A Delsarte–Yudin test of 10 mutually unbiased bases in dimension 11 as a ground state of exp(−r²) on ℂP¹⁰

N = 110 pure states of a system with 11 levels act as classical particles. Unit vectors x and y have the distance r = √(1 − |⟨x,y⟩|²). The energy E sums exp(−r²) over all 5995 pairs, and E₀ is its minimum. The candidate is 10 of the 12 mutually unbiased bases that are known to exist here.

Bounds are rounded outwards (lower ones down, upper ones up). Unlike other decimals, differences from a bound (also as percentages) use its printed value.

A vector is orthogonal to the 10 others of its basis, and has squared overlap 1/11 with the 99 in other bases.

With t = |⟨x,y⟩|², a pair has f(t) = exp(t − 1). The zonal polynomials of ℂP¹⁰ are P₁ = (11t − 1)/10, P₂ = (78t² − 24t + 1)/55, P₃ = (455t³ − 273t² + 39t − 1)/220, … Decimals are calculated from unrounded values, and then rounded.
t | partners n | f | P₁ | P₂ | P₃
0 | 10 | 0.367879441 | −1/10 | 1/55 | −1/220
1/11 | 99 | 0.402890322 | 0 | −13/1331 | 42/14641
So E/N = ½ Σ n f = 21.7824681. The candidate's structure factors S_k = 1 + Σ n P_k are S₁ = 0, S₂ = 26/121, S₃ = 3297/2662, so it's a 1-design. Any configuration's S_k are sums of squares, and for h = Σ c_k P_k,
2E/N = 110c₀ − h(1) + Σ n (f − h) + Σ_(k≥1) c_k S_k.
A bound needs h ≤ f and c₁, c₂, … ≥ 0.

Interpolating f at its own 0, 1/11, 1/11 gives Newton coefficients 0.367879441, 0.385119684, 0.195477014, and h = 0.404236582 + 0.388632563 P₁ + 0.137836356 P₂. It proves E₀/N ≥ 21.76765, and misses the candidate by (c₂S₂)/2 ≈ 0.0148.

With S₁ = 0 the 109 partners have the mean t = 9/109, so Jensen's inequality suggests a tangent nearby. At t = 1/12, f = 0.399849654 and f′ = 0.399849654, so the tangent is h = 0.402878818 + 0.363499686 P₁. The slack f − h = (t − 1/12)² f⁽²⁾(ξ)/2 is nonnegative, like every derivative of f. Hence E₀/N ≥ (110c₀ − h(1))/2 ≈ (110 × 0.402878818 − 0.766378504)/2, and
21.77514 ≤ E₀/N ≤ 21.78247.

These bounds differ by 0.00733, which is 2.9% of the 0.254 saved over random positions. Of the slack, 92.2% comes from t = 0 and 7.8% from t = 1/11. The candidate is not a ground state: numerical descent reaches a verified E/N ≤ 21.7824600, which is below the candidate's E/N by 8.1×10⁻⁶, or 0.11% of the gap. So 21.77514 ≤ E₀/N ≤ 21.7824600.